A moment hierarchy for spins 5/2 on a triangulated polyhedron with 11 vertices

All 11 sites have spin s = 5/2. H = Σ J Sᵢ·Sⱼ over 27 bonds:
J = 1 on the path 1–2–…–11, 1–6, 1–7, 2–4, 2–6, 2–7, 2–10, 3–9, 3–10, 4–6, 4–9, 5–8, 5–9, 6–8, 7–10, 7–11, 8–11, 9–11
It has 3.6×10⁸ states and 6 site symmetries. Enclose its ground-state energy E₀.

Bounds are rounded outwards (lower ones down, upper ones up). Gaps and percentages come from the printed bounds.

Luttinger–Tisza. As a matrix, J + diag(μ) ⪰ 0 for μ = 2.15 on {1}, 1.7 on {2,6,7}, 1.57 on {3,5,11}, 2.88 on {4,8,10} and 2.66 on {9}. Then H + ½Σ μSᵢ² is a sum of squares, and E₀ ≥ −½Σ μ s(s+1) = −½(2.15×8.75 + 3×1.7×8.75 + 3×1.57×8.75 + 3×2.88×8.75 + 2.66×8.75) ≥ −101.763. With s² instead, unentangled states have ⟨H⟩ ≥ −72.688.

Or split H into solvable pieces and their symmetry images, and add up the minima. S(A) sums the spins on the sites A:
  0.25 S(1,2,6)² ≥ 0.25×(1/2)×(3/2) = 0.1875; likewise S(1,2,7)² and S(1,6,7)²
  0.25 S(2,3,4)² ≥ 0.25×(1/2)×(3/2) = 0.1875; likewise S(2,3,10)², S(4,5,6)², S(5,6,8)², S(7,8,11)² and S(7,10,11)²
  0.25 S(2,4,6)² ≥ 0.25×(1/2)×(3/2) = 0.1875; likewise S(2,7,10)² and S(6,7,8)²
  0.25 S(3,4,9)² ≥ 0.25×(1/2)×(3/2) = 0.1875; likewise S(3,9,10)², S(4,5,9)², S(5,8,9)², S(8,9,11)² and S(9,10,11)²
Pairs in several pieces get their full J: 2×0.5 = 1 on 1–2, 2–3, 2–4, 2–6, 3–4, 3–9, 4–9 (and pairs equivalent by symmetry). Subtract the squares' s(s+1) terms, 13.5×8.75 = 118.125. So E₀ ≥ 3×0.1875 + 6×0.1875 + 3×0.1875 + 6×0.1875 − 118.125 = −114.75.

From above, couple spins of sizes a and b to c (a ⊗ b → c), step by step. In a coupled state Sᵢ acts as gᵢS(A) (projection theorem), with g = 1 at first. Joining A to B adds the energy K times the product S(A)·S(B), where K = Σ J gᵢgⱼ over the bonds between them:
  Align S(1,4,10) to 15/2: g = 1/3.
  Align S(2,5,11) to 15/2: g = 1/3.
  Align S(6,7,9) to 15/2: g = 1/3, inner bonds 1×6.25 = 6.25.
  S(1,4,10) with S₃, 15/2 ⊗ 5/2 → 5: product (30 − 63.75 − 8.75)/2 = −21.25, K = 2×1×(1/3) = 2/3, energy −85/6; g scales by (63.75 − 21.25)/30 = 17/12 and −5/12.
  S(1,3,4,10) with S₈, 5 ⊗ 5/2 → 15/2: product (63.75 − 30 − 8.75)/2 = 12.5, K = 0, energy 0; g scales by (30 + 12.5)/63.75 = 2/3 and 1/3.
  S(1,3,4,8,10) with S(6,7,9), 15/2 ⊗ 15/2 → 6: product (42 − 63.75 − 63.75)/2 = −42.75, K = 6×1×(17/54)×(1/3) + 1×(−5/18)×(1/3) + 3×1×(1/3)×(1/3) = 47/54, energy −893/24; g scales by 1/2 and 1/2.
  S(1,3,4,6…10) with S(2,5,11), 6 ⊗ 15/2 → 3/2: product (3.75 − 42 − 63.75)/2 = −51, K = 5×1×(17/108)×(1/3) + 1×(−5/36)×(1/3) + 8×1×(1/6)×(1/3) = 107/162, energy −1819/54.
So E₀ ≤ 6.25 − 85/6 − 893/24 − 1819/54 < −78.810, with S = 3/2.

Matrix-product states of spin 3/2 keeping 10, 30, 100 and 300 multiplets (32 s) certify E₀ ≤ −80.393, −82.807, −83.896 and −84.109. From below, minimize ⟨H⟩ over moments that obey ⟨O†O⟩ ≥ 0 for O in a growing span of operators, and two commutator conditions that any ground state meets. Quadratics are Sᵢ·Sⱼ, Sᵢ×Sⱼ and the symmetric traceless tensors SᵢᵃSⱼᵇ (also with i = j). Gaps are relative to the best trial energy, −84.109:
  the identity and the 11 spins, which is Luttinger–Tisza with the best μ (16 moments, <0.1 s): E₀ ≥ −101.488, gap 21%
  + quadratics on the 27 bonds (212 moments, 0.1 s): E₀ ≥ −87.502, gap 4.0%
  + quadratics on 54 pairs within distance 2 (329 moments, 0.3 s): E₀ ≥ −86.248, gap 2.5%
  + quadratics on all 55 pairs (329 moments, 0.3 s): E₀ ≥ −86.208, gap 2.5%
  + ⟨[H, Sᵢ·Sⱼ×Sₖ]⟩ = 0 (329 moments, 0.3 s): E₀ ≥ −86.079, gap 2.3%
  + ⟨[O†, [H, O]]⟩ ≥ 0 (329 moments, 1 s): E₀ ≥ −85.889, gap 2.1%
So −7.8081 ≤ E₀/11 ≤ −7.6462. Entanglement gains at least −72.688 + 84.109 = 11.421, and the enclosure's width, 1.78, is 16% of that.

The quadratics gain 15.28 in reaching −86.208. That bound falls to −88.461 (15% of the gain lost) without Sᵢ·Sⱼ, falls to −99.300 (86% of the gain lost) without Sᵢ×Sⱼ and falls to −86.217 (under 1% of the gain lost) without the tensors.

Uncertified mean ⟨Sᵢ·Sⱼ⟩ in the last relaxation (trial state in brackets), for 31 of the 55 pairs:
  distance 1: −5.07 (−5.11) on 3 pairs like 1–2, −2.01 (−1.77) on 3 pairs like 2–3, −4.53 (−4.48) on 6 pairs like 2–4, 1.17 (1.43) on 3 pairs like 2–6, −3.77 (−3.87) on 6 pairs like 3–4, −2.82 (−2.75) on 3 pairs like 3–9, −3.28 (−3.14) on 3 pairs like 4–9
  distance 2: −0.80 (−1.10) on 3 pairs like 1–3
  distance 3: −5.15 (−4.86) on 1–9
The pieces' gap of 36% arises as the trial state's unrounded correlations give 0.25 S(1,2,6)² ≈ 2.2 against 0.1875, 0.25 S(2,3,4)² ≈ 1.5 against 0.1875, 0.25 S(2,4,6)² ≈ 2.8 against 0.1875 and 0.25 S(3,4,9)² ≈ 1.7 against 0.1875.

With ⟨H⟩ at most the trial energy, quadratics and commutators certify that in any ground state ⟨Sᵢ·Sⱼ⟩, averaged over the 3 pairs like 2–6, is in [−1.53, 4.71], which leaves its sign open. Likewise S(S+1) ≤ 20.4, so the total spin is at most 7/2.